Choosing N-representability conditions beyond P, Q and G: two Ge–H σ bonds and one Ge–O σ bond of the molecule [OH][GeH3] with its Ge–O–H3 angle at 165°

The molecule GeH₄O (SMILES [OH][GeH3]), with its Ge–O–H3 angle set to 165°. Bond lengths in Å: O–Ge 1.73; Ge–H4, Ge–H6 1.50. We keep 6 electrons in 6 delocalized RHF/def2-SVP orbitals, named by their main parts, and freeze the other 38. Filled in the mean field: 1 = σ(O–Ge), 2 = σ(Ge–H4) + σ(Ge–H6), 3 = σ(Ge–H4) − σ(Ge–H6). Empty: 4 = σ*(O–Ge), 5 = σ*(Ge–H4) + σ*(Ge–H6), 6 = σ*(Ge–H4) − σ*(Ge–H6).

H = Σ h_pq E_pq + ½ Σ (pq|rs)(E_pq E_rs − δ_qr E_ps), where E_pq = a_p†a_q + b_p†b_q, and a and b annihilate up and down electrons. Our bounds are for this finite model, defined by these rounded integrals, with h_pq = h_qp, (pq|rs) = (qp|rs) = (rs|pq) and all others zero. Repulsion integrals under 8 were replaced by their mean field. All energies are in millihartree.
h11 = −2895, h22 = −2252, h33 = −2081, h44 = −1683, h55 = −1642, h66 = −1509, h12 = 30, h14 = −63, h15 = −8, h24 = 86, h25 = −114, h36 = −16, h45 = 88
(11|11) = 782, (11|22) = 277, (11|33) = 255, (11|44) = 460, (11|55) = 291, (11|66) = 310, (22|22) = 432, (22|33) = 412, (22|44) = 314, (22|55) = 414, (22|66) = 355, (33|33) = 416, (33|44) = 293, (33|55) = 397, (33|66) = 362, (44|44) = 384, (44|55) = 314, (44|66) = 317, (55|55) = 421, (55|66) = 354, (66|66) = 365
(12|12) = 22, (14|14) = 84, (15|15) = 14, (16|16) = 8, (23|23) = 154, (24|24) = 31, (25|25) = 73, (26|26) = 39, (34|34) = 12, (35|35) = 74, (36|36) = 64, (45|45) = 30, (46|46) = 20, (56|56) = 74
(11|12) = −86, (11|14) = 142, (11|15) = −43, (11|24) = −73, (11|25) = 50, (11|36) = 40, (11|45) = −76, (22|12) = 26, (22|14) = −14, (22|15) = 12, (22|24) = 13, (22|36) = −33, (22|45) = 10, (33|12) = 27, (33|14) = −20, (33|15) = 9, (33|25) = −27, (33|36) = −39, (33|45) = 8, (44|12) = −22, (44|14) = 37, (44|24) = −16, (44|25) = 46, (44|36) = 32, (44|45) = −22, (55|12) = 23, (55|14) = −14, (55|15) = 13, (55|36) = −40, (66|12) = 10, (66|14) = −12, (66|25) = −9
(12|14) = −36, (12|15) = 14, (12|24) = 10, (12|45) = 9, (13|23) = 24, (13|35) = −10, (13|56) = 15, (14|15) = −29, (14|24) = −15, (14|45) = −13, (15|25) = 10, (23|26) = −42, (23|34) = −11, (23|35) = −83, (23|46) = −12, (23|56) = 97, (24|45) = 26, (25|36) = 48, (26|35) = 47, (26|56) = −37, (34|46) = 11, (34|56) = −9, (35|56) = −64, (36|45) = −8

How cheaply can we bound the energy E of the lowest singlet to within 0.5? The variational 2-RDM (two-electron reduced density matrix) lower bound, or bootstrap, is a semidefinite program. Its unknowns are the one- and two-body moments (expectation values), and it minimizes ⟨H⟩ under conditions that the true state meets. The moments that it finds, the minimizer, need not be those of any state. They can be taken real, and averaged over spin rotations and the changes of orbitals' signs that leave H unchanged. We start with the sum rules ⟨N⟩ = 6, ⟨E_pq N⟩ = 6⟨E_pq⟩ and ⟨S²⟩ = 0, and with ⟨O†O⟩ ≥ 0 for every O that removes two electrons (the P condition), adds two (Q) or moves one (G). At each step we try further conditions, going on to larger ones, up to a limit, if none gains much. We shortlist them by their results, and from that list keep the cheapest that meets the target, or else the cheapest that gains at least half as much as the best.

For orbital 1, say, n1 = E11, m1 = 2 − n1, S1 is its spin, and z1, s1 and d1 project on zero, single and double occupation. A configuration lists the number of electrons in each orbital. The upper bound comes from a truncated configuration-interaction (CI) trial state, here CISD (up to two electrons moved from 222000), at −9427.06. Its main configurations, with their weights rounded down, are 222000 98.1%, 211011 0.61%, 220020 0.37%, 202020 0.26%, 220002 0.25%, 022200 0.13%. We build several such states with the help of full CI, which is affordable here, and pick one with a small error. Full CI also guides the search, by showing how much is left to gain. Numbers are computed in floating point unless they are called proved. Proved bounds are rounded outwards. Unproved energies and gains can be off by 1 in their last digit, as we round them so that they add up. Working uses the printed numbers, an expectation value given without working uses the unrounded moments, and a 0 may be a small number rounded.

Step 1. P, Q and G give −9428.96, which leaves a gap of 1.90. We show a few of the moments, rounded, in units of 10⁻⁵. We mostly pick ones that differ a lot from the trial state's, or that a test below depends on.
moment | meaning | trial state | minimizer
d4 | σ*(O–Ge) doubly occupied | 191 | 288
d5 | orbital 5 doubly occupied | 647 | 734
z1 | σ(O–Ge) empty | 173 | 236
m1m3 | holes in σ(O–Ge) times holes in orbital 3 | 0 | 730
m1n6 | holes in σ(O–Ge) times electrons in orbital 6 | 2 | 889
S1·S2 | spin correlation of σ(O–Ge) and orbital 2 | −18 | −57
E63² | a pair from orbital 3 to orbital 6 | −9992 | −11826
Against the trial state, the minimizer changes the terms of H that move no electrons by +2.60. Among the others, it saves most on moving a pair from orbital 3 to orbital 6 (−1.17), then a pair from orbital 2 to orbital 5 (−0.85), then a pair from orbital 2 to σ*(O–Ge) (−0.82).
With K = n4 + n5 + n6 electrons excited, ⟨K(K − 1)⟩/⟨K⟩ would be 1 for double excitations alone. It is 1.00 in the trial state and 1.88 in the minimizer, whose excitations come in larger bunches.

Erdahl's T1 condition is ⟨O†O + OO†⟩ ≥ 0 for any sum O of products of three annihilators. The three-body terms cancel. T2 is like T1, but for products of a creator followed by two annihilators. The negative eigenvalues of the whole T1 matrix, over spin orbitals, add up to −5799 in those units, with most weight on products of the orbitals 235 (10%), 146 (8%), 234 (7%) and 124 (6%). Those of T2 add up to −24620, led by 3†16 (5%), 6†34 (3%), 2†16 (3%) and 2†35 (2%).

To find the numbered tests, we scan thousands of simple inequalities at the minimizer, and pick a few that it breaks, favouring short ones with a large estimated gain. For contrast, we sometimes add one that it meets.

(1) An odd number of electrons in orbital 6 leaves a net spin. With Y = n6 − 1 and T = 2 S4 + 2 S5 + S6, Y + 2Tz is odd, so its square is at least 1, and averaging over rotations gives 3Y² + 4T² ≥ 3.
⟨Y²⟩ = ⟨1 − n6 + 2 d6⟩ = 100000 − 1493 + 2(461) = 99429
⟨T²⟩ = ⟨3 s4 + 3 s5 + ¾ s6 + 8 S4·S5 + 4 S4·S6 + 4 S5·S6⟩ = 3(33) + 3(429) + ¾(570) + 8(−25) + 4(18) + 4(−366) = 221.5
⟨3Y² + 4T² − 3⟩ = 3(99429) + 4(221.5) − 300000 = −827, which is impossible. The trial state gives 99.

(2) The spin of σ(O–Ge) can't pair fully with orbitals 2 and 6 at once. They have spin j ≤ 1, and its product with a spin ½ is at least −(j + 1)/2. So S1·(S2 + S6) ≥ −s1.
⟨s1 + S1·S2 + S1·S6⟩ = 37 + (−57) + (−36) = −56, which is impossible. The trial state gives 12.4.

(3) X = n6 − m1, the electrons in σ(O–Ge) and orbital 6 less 2, takes integer values, so X² ≥ X.
⟨X⟩ = ⟨n6 − m1⟩ = 1493 − 510 = 983
⟨X²⟩ = ⟨m1 + n6 + 2 z1 + 2 d6 − 2 m1n6⟩ = 510 + 1493 + 2(236) + 2(461) − 2(889) = 1619
⟨½X(X − 1)⟩ = ½(1619) − ½(983) = 318, so it holds. The trial state gives 858.

(4) The spin of orbital 6 can couple to orbital 5 only while that holds one electron, and S5·S6 is −¾ in a singlet and ¼ in a triplet. So S5·S6 ≥ −¾ s5.
⟨¾ s5 + S5·S6⟩ = ¾(429) + (−366) ≈ −44, which is impossible. The trial state gives 26.1. Mixing in 44/70.1 ≈ 63% of the trial state would repair it, so alone it can close at most that much of the gap.

T2′ extends T2 by letting each of its two squares add its own single annihilators, on any of the same orbitals, to O. Braces limit O to some orbitals. Three sets in braces give the orbitals for each of O's three factors. Doublet or quartet limits O to that spin. We can ask that a few orbitals have a positive reduced density matrix, with only the electron numbers and spins that the other orbitals can complete. Its higher moments are new unknowns, shared with any other condition on those orbitals. Occupation probabilities are only the diagonal of a density matrix: each pattern of up and down electrons on the orbitals gets a nonnegative probability.
A condition's cost is its number of Lagrange multipliers: one for an equation or inequality, and r(r + 1)/2 for each spin block with r rows, which makes 2034 for P, Q and G. Its least eigenvalue is that of its matrix at the current minimizer, in the moments' units, with a row for each distinct product of operators. Its gain is the rise in the bound when we add it and solve again. A density matrix has a row for each allowed state. Higher moments are chosen to make the least eigenvalue as large as possible, even where kept conditions share them.
To search for good orbitals for a type of condition, we estimate the gains of many choices, solve with up to three of the most promising, and list the best. Other candidates may just take the orbitals of a numbered test. In all we solve with 21 conditions, and list 12.
condition | cost | least eigenvalue | gain
(4) alone | 1 | – | 0.03
(1) alone | 1 | – | 0.03
quartet T2 on {5,6} | 3 | −29 | 0.03
(3) for every choice of orbitals | 15 | – | 0.00
(4) for every choice of orbitals | 30 | – | 0.04
occupation probabilities of {4,5,6} | 36 | −1.8 | 0.04
T2 on {5,6}†{5}{2,3} | 46 | −96 | 0.12
(2) for every choice of orbitals | 60 | – | 0.02
(1) for every choice of orbitals | 60 | – | 0.04
density matrix of {1,2,6} | 105 | −1.8 | 0.02
T2′ on {4,5}†{6}{4,5} | 115 | −46 | 0.06
T1 on {2,4}{2,5}{3,6} | 126 | −107 | 0.37
We keep T1 on {2,4}{2,5}{3,6}, and the gap falls to 1.53.

Step 2.
moment | meaning | trial state | minimizer
z1 | σ(O–Ge) empty | 173 | 227
m1n6 | holes in σ(O–Ge) times electrons in orbital 6 | 2 | 518
n4n6 | electrons in σ*(O–Ge) times electrons in orbital 6 | 0 | 468
S1·S3 | spin correlation of σ(O–Ge) and orbital 3 | 0 | 28
E63² | a pair from orbital 3 to orbital 6 | −9992 | −11464
⟨K(K − 1)⟩/⟨K⟩ is 1.53, against 1.00 in the trial state.

The negative eigenvalues of T1 add up to −3298, led by 245 (10%), 136 (8%), 124 (8%) and 356 (6%). Those of T2 add up to −13887, led by 1†25 (3%), 5†16 (3%), 2†35 (3%) and 3†24 (2%).

(5) The spin of orbital 3 can couple to σ(O–Ge) only while that holds one electron. So S1·S3 ≤ ¼ s1.
⟨¼ s1 − S1·S3⟩ = ¼(35) − 28 = −19.25, which is impossible. The trial state gives 7.7. So alone it can close at most 19.25/26.95 ≈ 71% of the gap.

We solve with 20 conditions, and list 10.
condition | cost | least eigenvalue | gain
(5) alone | 1 | – | 0.00
quartet T2 on {1,2} | 3 | −7.3 | 0.00
density matrix of {1,3} | 15 | −9.6 | 0.00
T2′ on {1}†{1}{3} | 22 | −20 | 0.00
T2 on {4}†{1,4}{1,5} | 34 | −23 | 0.01
T2 on {5,6}†{5}{2,3} | 46 | −9.9 | 0.00
T1 on {4}{3,6}{1,2,4,5} | 126 | −54 | 0.05
T1 on {1,2,4,5} | 220 | −73 | 0.14
T2′ on {1,2}†{1}{2,4,5} | 231 | −19 | 0.02
density matrices of {1,2,4}, {1,4,5} and {4,5,6} | 315 | −6.7 | 0.31
The last addition has cut the gain of T2 on {5,6}†{5}{2,3} from 0.12 to 0.00. We keep the density matrices of {1,2,4}, {1,4,5} and {4,5,6}, and the gap falls to 1.22.

Step 3. The unit is now 10⁻⁴.
moment | meaning | trial state | minimizer
m1n6 | holes in σ(O–Ge) times electrons in orbital 6 | 0 | 39
m3n4 | holes in orbital 3 times electrons in σ*(O–Ge) | 1 | 43
n4n6 | electrons in σ*(O–Ge) times electrons in orbital 6 | 0 | 31
E52² | a pair from orbital 2 to orbital 5 | −1017 | −1086
E63² | a pair from orbital 3 to orbital 6 | −999 | −1142
⟨K(K − 1)⟩/⟨K⟩ is 1.48, against 1.00 in the trial state.

The negative eigenvalues of T1 add up to −233, led by 146 (12%), 235 (10%), 245 (7%) and 136 (6%). Those of T2 add up to −895, led by 3†25 (3%), 6†25 (3%), 5†16 (3%) and 2†35 (3%).

We solve with 14 conditions, and list 7.
condition | cost | least eigenvalue | gain
T2 on {6}†{2,3}{5,6} | 46 | −1.2 | 0.01
T1 on {1,2,4,6} | 220 | −3.7 | 0.05
quartet T2 on {1,2,5,6} | 300 | −6.2 | 0.17
T1 on {2,3}{5,6}{1,2,4} | 308 | −5.0 | 0.19
density matrices of {1,2,3}, {2,5,6} and {3,5,6} | 315 | −0.40 | 0.10
T1 on {2,3}{5,6}{1,2,4,5,6} | 543 | −6.1 | 0.27
quartet T2 on {1,2,3,4,5,6}†{2,5,6}{3,5,6} | 666 | −6.8 | 0.32
We keep quartet T2 on {1,2,5,6}, and the gap falls to 1.05.

Step 4. The unit is now 10⁻⁵.
moment | meaning | trial state | minimizer
z1 | σ(O–Ge) empty | 173 | 199
z2 | orbital 2 empty | 355 | 452
m1n6 | holes in σ(O–Ge) times electrons in orbital 6 | 2 | 302
m3n4 | holes in orbital 3 times electrons in σ*(O–Ge) | 11 | 400
E63² | a pair from orbital 3 to orbital 6 | −9992 | −10784
Against the trial state, the minimizer changes the terms of H that move no electrons by +1.92. Among the others, it saves most on moving a pair from orbital 3 to orbital 6 (−0.51), then a pair from orbital 2 to σ*(O–Ge) (−0.43), then a pair from orbital 2 to orbital 5 (−0.32).
⟨K(K − 1)⟩/⟨K⟩ is 1.41, against 1.00 in the trial state.

The negative eigenvalues of T1 add up to −1799, led by 146 (11%), 245 (9%), 235 (9%) and 136 (8%). Those of T2 add up to −6884, led by 3†25 (4%), 1†25 (3%), 2†23 (3%) and 2†35 (3%).

(6) An odd number of electrons in orbital 3 leaves a net spin. With Y = m3 − 1 and T = 2 S1 + 2 S2 + S3, Y + 2Tz is odd, so 3Y² + 4T² ≥ 3.
⟨Y²⟩ = ⟨1 − m3 + 2 z3⟩ = 100000 − 2040 + 2(723) = 99406
⟨T²⟩ = ⟨3 s1 + 3 s2 + ¾ s3 + 8 S1·S2 + 4 S1·S3 + 4 S2·S3⟩ = 3(42) + 3(525) + ¾(594) + 8(−23) + 4(−4) + 4(−395) = 366.5
⟨3Y² + 4T² − 3⟩ = 3(99406) + 4(366.5) − 300000 = −316, which is impossible. The trial state gives 99. So alone it can close at most 316/415 ≈ 76% of the gap.

We solve with 18 conditions, and list 9.
condition | cost | least eigenvalue | gain
(6) alone | 1 | – | 0.01
occupation probabilities of {1,2,3} | 36 | −0.39 | 0.01
quartet T2 on {1,2,3} | 45 | −43 | 0.03
density matrix of {1,2,3} | 105 | −3.5 | 0.03
T1 on {1,2}{5,6}{1,2,3} | 157 | −33 | 0.07
T2 on {1,2}†{2,5}{3,6} | 172 | −26 | 0.03
density matrices of {1,2,3}, {2,3,5} and {2,4,5} | 315 | −3.6 | 0.08
quartet T2 on {1,2,3,4,5,6}†{2,5,6}{3,5,6} | 666 | −39 | 0.21
T2′ on {2,6}†{2,3,5}{2,5,6} | 744 | −32 | 0.06
We keep quartet T2 on {1,2,3,4,5,6}†{2,5,6}{3,5,6}, and the gap falls to 0.84.

Step 5. The unit is now 10⁻⁴.
moment | meaning | trial state | minimizer
m1n6 | holes in σ(O–Ge) times electrons in orbital 6 | 0 | 33
m3n4 | holes in orbital 3 times electrons in σ*(O–Ge) | 1 | 39
n4n6 | electrons in σ*(O–Ge) times electrons in orbital 6 | 0 | 31
E63² | a pair from orbital 3 to orbital 6 | −999 | −1055
E62E53 | electrons from orbital 2 to orbital 6 and from orbital 3 to orbital 5 | −794 | −827
⟨K(K − 1)⟩/⟨K⟩ is 1.36, against 1.00 in the trial state.

The negative eigenvalues of T1 add up to −97, led by 146 (11%), 136 (10%), 245 (10%) and 235 (8%). Those of T2 add up to −424, led by 2†14 (4%), 1†25 (3%), 5†16 (2%) and 6†35 (2%).

We solve with 23 conditions, and list 10.
condition | cost | least eigenvalue | gain
T2 on {1,2,4}†{1}{2,4,5} | 216 | −1.7 | 0.02
quartet T2 on {1,2,4,5} | 300 | −2.3 | 0.05
density matrices of {1,2,3}, {1,2,5} and {2,4,5} | 315 | −0.08 | 0.06
density matrices of {1,2,3}, {2,3,5} and {2,4,5} | 315 | −0.11 | 0.02
T2′ on {1,2,4,5}†{1}{2,4,5} | 606 | −2.1 | 0.04
T1 on {2,3}{4,5,6}{1,2,3,4} | 686 | −2.3 | 0.09
density matrix of {1,2,4,5} | 860 | −0.19 | 0.28
T1 on {2,3,4,5,6} | 875 | −2.4 | 0.10
quartet T2 on {1,2,5,6}†{1,3,4,5,6}{2,3,4,5,6} | 1830 | −2.7 | 0.20
T2 on {1,2}†{1,2,3,6}{2,3,4,5} | 1947 | −1.6 | 0.06
We keep the density matrix of {1,2,4,5}, and the gap falls to 0.56.

We stop here, as the bound is within 0.3 of the exact energy.

These five additions cost 2267, and fall short of the target. Leaving out each addition in turn would lose 0.01, 0.03, 0.01, 0.25 and 0.28. For comparison, P, Q and G would leave 0.51 with all of T1 at a cost of 2695, or 0.32 with all of T2′ at a cost of 30201.

For the conditions that we kept, the Lagrange multipliers write H as a constant plus terms with nonnegative expectation values (a sum-of-squares certificate, too long to print). Rounding them and the trial state, checking in exact arithmetic and rounding the result outwards proves −9427.63 ≤ E ≤ −9427.06.
Evaluating the certificate in the trial state shows where the remaining gap is, rounded so as to add up: 0.09 in P, 0.13 in Q, 0.13 in G, 0.01 in T1 on {2,4}{2,5}{3,6}, 0.03 in the density matrices of {1,2,4}, {1,4,5} and {4,5,6}, 0.01 in quartet T2 on {1,2,5,6}, 0.10 in quartet T2 on {1,2,3,4,5,6}†{2,5,6}{3,5,6} and 0.06 in the density matrix of {1,2,4,5}. Full CI gives −9427.37, so 0.31 of the gap is the trial state's own error.